Bounds from closed walks for the Hubbard model on a chain with four-rings and five sites per cell at n = 1

Spin-½ electrons move on an infinite one-dimensional lattice with sites A, B, C, D and E in each cell. Each cell's bonds, with the far end's cell offset in brackets, are of two types:
  α: A–B, A–D, A–E, B–C, C–D, C–E
  β: A–C(1)
Coordination numbers are 4 for A and C, and 2 for B, D and E.

  H = −Σ_bonds t T_ij + Σ_sites U d_i,

with T_ij = Σ_σ (c†_iσ c_jσ + h.c.), n_i = n_i↑ + n_i↓ and d_i = n_i↑ n_i↓. Here t = 1 and U = 2. There is n = 1 electron per site, and e is the ground-state energy per site. What do closed walks prove about e and ⟨d⟩?

Bounds are rounded outwards (lower ones down, upper ones up). Gaps come from the printed bounds, as does the percentage after “at least”, which is rounded down.

The Langer–Mattis bound. The lattice is bipartite, so averaging over particle–hole conjugation makes every ⟨n_iσ⟩ = ½. Then b_iσ = (2n_i,−σ − 1)c_iσ has {b, b†} = 1 and ⟨{c, b†}⟩ = 0, so c and b obey Pauli's principle as two orbitals would. Since d = (c†b + b†c)/4 + n_σ/2, H is quadratic in them apart from U/4 per site, and a level ε of the hopping matrix gives the block [[ε, 0.25], [0.25, 0]] for each spin. Filling the negative levels gives
  e ≥ 0.5 − avg √(ε² + 0.25),
where avg is the mean over that matrix's spectrum. The Fermi sea in a staggered magnetic field ±Δ has ⟨d_i⟩ = ¼ − m_i², m_i being its staggered shift of ⟨n_i↑⟩. With |U|m² ≥ 2Δm − Δ²/|U|,
  e ≤ 0.5 + Δ²/2 − avg √(ε² + Δ²).

At wave number k the levels solve ε⁵ − 7ε³ + (6 cos k)ε² = 0. Let w count the walks of j steps to each site. Then Σw², averaged over the start, is M_2j = avg ε^2j.
  From A (and likewise C), by j:
    1: 1 on B, D, E, C(1). Σw² = 4.
    2: 4 on A; 3 on C; 1 on B(1), D(1), E(1). Σw² = 28.
    3: 7 on B, D, E, C(1); 3 on A(−1), A(1). Σw² = 214.
    4: 28 on A; 24 on C; 10 on B(1), D(1), E(1); 3 on B(−1), D(−1), E(−1), C(2). Σw² = 1696.
    5: 58 on C(1); 52 on B, D, E; 33 on A(−1), A(1); 9 on C(−1); 3 on B(2), D(2), E(2). Σw² = 13762.
    6: 214 on A; 189 on C; 91 on B(1), D(1), E(1); 42 on B(−1), D(−1), E(−1), C(2); 9 on A(−2), A(2). Σw² = 113578.
  From B (and likewise D and E), by j:
    1: 1 on A, C. Σw² = 2.
    2: 2 on B, D, E; 1 on A(−1), C(1). Σw² = 14.
    3: 7 on A, C; 1 on B(−1), D(−1), E(−1), B(1), D(1), E(1). Σw² = 104.
    4: 14 on B, D, E; 10 on A(−1), C(1); 3 on C(−1), A(1). Σw² = 806.
    5: 52 on A, C; 13 on B(−1), D(−1), E(−1), B(1), D(1), E(1); 3 on A(−2), C(2). Σw² = 6440.
    6: 104 on B, D, E; 91 on A(−1), C(1); 42 on C(−1), A(1); 3 on B(−2), D(−2), E(−2), B(2), D(2), E(2). Σw² = 52592.
So M_2 = (2 × 4 + 3 × 2)/5 = 2.8, M_4 = (2 × 28 + 3 × 14)/5 = 19.6, M_6 = (2 × 214 + 3 × 104)/5 = 148, M_8 = (2 × 1696 + 3 × 806)/5 = 1162, M_10 = 9368.8 and M_12 = 76986.4.

In x = ε², the square root has negative even derivatives and positive odd ones. So Gauss's quadrature overestimates its mean, and Radau's, with an extra node at x = 0, underestimates it.
  One Gauss node, at M_2: e ≥ 0.5 − √(2.8 + 0.25) ≥ −1.2465.
  One Radau node, at M_4/M_2 = 7 with weight M_2²/M_4 = 0.4, and Δ = 0.7: 0.5 + 0.245 − (0.6) × 0.7 − (0.4)√(7 + 0.49) gives e ≤ −0.7697.
More nodes are zeros of the orthogonal polynomials P_(j+1) = εP_j − a_j P_(j−1), with a_j = 2.8, 4.2, 45/49, 551/147, 3101/1653, 424053/244093. Each sum is of weight × square root, and its bound is certified from unrounded values.
  Gauss, to M_6: 49x² − 388x + 126 = 0 at 0.33928 and 7.57909; 0.66011 × 0.76765 + 0.33989 × 2.79805 ≈ 1.45776, so e ≥ −0.9578.
  Radau, to M_8, Δ = 0.67: 21x² − 245x + 605 = 0 at 3.54898 and 8.11768; 0.54645 × 0.67000 + 0.19301 × 1.99947 + 0.26054 × 2.92687 ≈ 1.51461, so e ≤ −0.7901.
  Gauss, to M_10: 551x³ − 7462x² + 24059x − 2658 = 0 at 0.11451, 4.99589 and 8.43225; 0.59425 × 0.60375 + 0.20063 × 2.29039 + 0.20512 × 2.94657 ≈ 1.42270, so e ≥ −0.9227.
  Radau, to M_12, Δ = 0.65: 443x³ − 6769x² + 28322x − 24309 = 0 at 1.15117, 5.56850 and 8.56024; 0.49841 × 0.65000 + 0.12067 × 1.25446 + 0.20045 × 2.44765 + 0.18047 × 2.99712 ≈ 1.50686, so e ≤ −0.7956.
Walks of 16 steps give −0.9180 ≤ e ≤ −0.7968, and of 24 steps give −0.9142 ≤ e ≤ −0.7970, and of 32 steps give −0.9140 ≤ e ≤ −0.7970, in <0.1 s. By Radau's rule the lower formula is at most −0.9139.

Anderson's bound instead spreads one cell of H − μN over equivalent terms of an operator h on the sites A0 B0 C0 D0 E0 C1, numbered from 1, and takes its lowest level over all particle numbers. Sites are named by position, so B1 is site B of cell 1. The best weights, at μ = 1, round to
  h = −3.88(T_12 + T_14 + T_15)/3 − 2.12(T_23 + T_34 + T_35)/3 − T_16 + 3.19 d_1 + 0.69 d_3 + 0.12 d_6 + 6(d_2 + d_4 + d_5)/3 − 1.6 n_1 − 0.34 n_3 − 0.06 n_6 − 3(n_2 + n_4 + n_5)/3.
With 0, 1, 2, … electrons the lowest levels are about 0.00, −3.89, −7.14, −7.91, −8.62, −9.23, −9.683, −9.23, −8.62, −7.90, −7.13, −3.89, 0.00. The proved minimum gives e ≥ [−9.6827 + 1 × 5]/5 ≥ −0.9366.
Below, U varies, and the best bounds' gap is relative to |upper bound|.
U | Langer–Mattis | cluster | upper bound | gap
0.5 | −1.0861 | −1.1735 | −1.0503 | 3.4%
1 | −1.0214 | −1.0894 | −0.9582 | 6.6%
2 | −0.9140 | −0.9366 | −0.7970 | 15%
4 | −0.7475 | −0.6934 | −0.5632 | 23%
8 | −0.5304 | −0.4149 | −0.3286 | 26%
The cluster is better at U = 4 and 8. At large U the two formulas tend to −5.6/|U| and −2.8/|U|.

At U = 2, a matrix-product state of bond dimension 100 improves the upper bound to −0.8330, so at least 30% of the gap between the two 32-step bounds lies on the upper side. Thus −0.9140 ≤ e ≤ −0.8330. The lower bound comes from walks of 32 steps, by a separate certificate that is not shown. Since e is concave in U with slope ⟨d⟩, the chord to U = 4 gives ⟨d⟩ ≥ (−0.6934 + 0.8330)/2 ≥ 0.069, and that to U = 0.5 gives ⟨d⟩ ≤ (−0.8330 + 1.0861)/1.5 ≤ 0.169. Uncertified, the 32-step lower bound's slope is 0.098, and the best trial state has 0.134.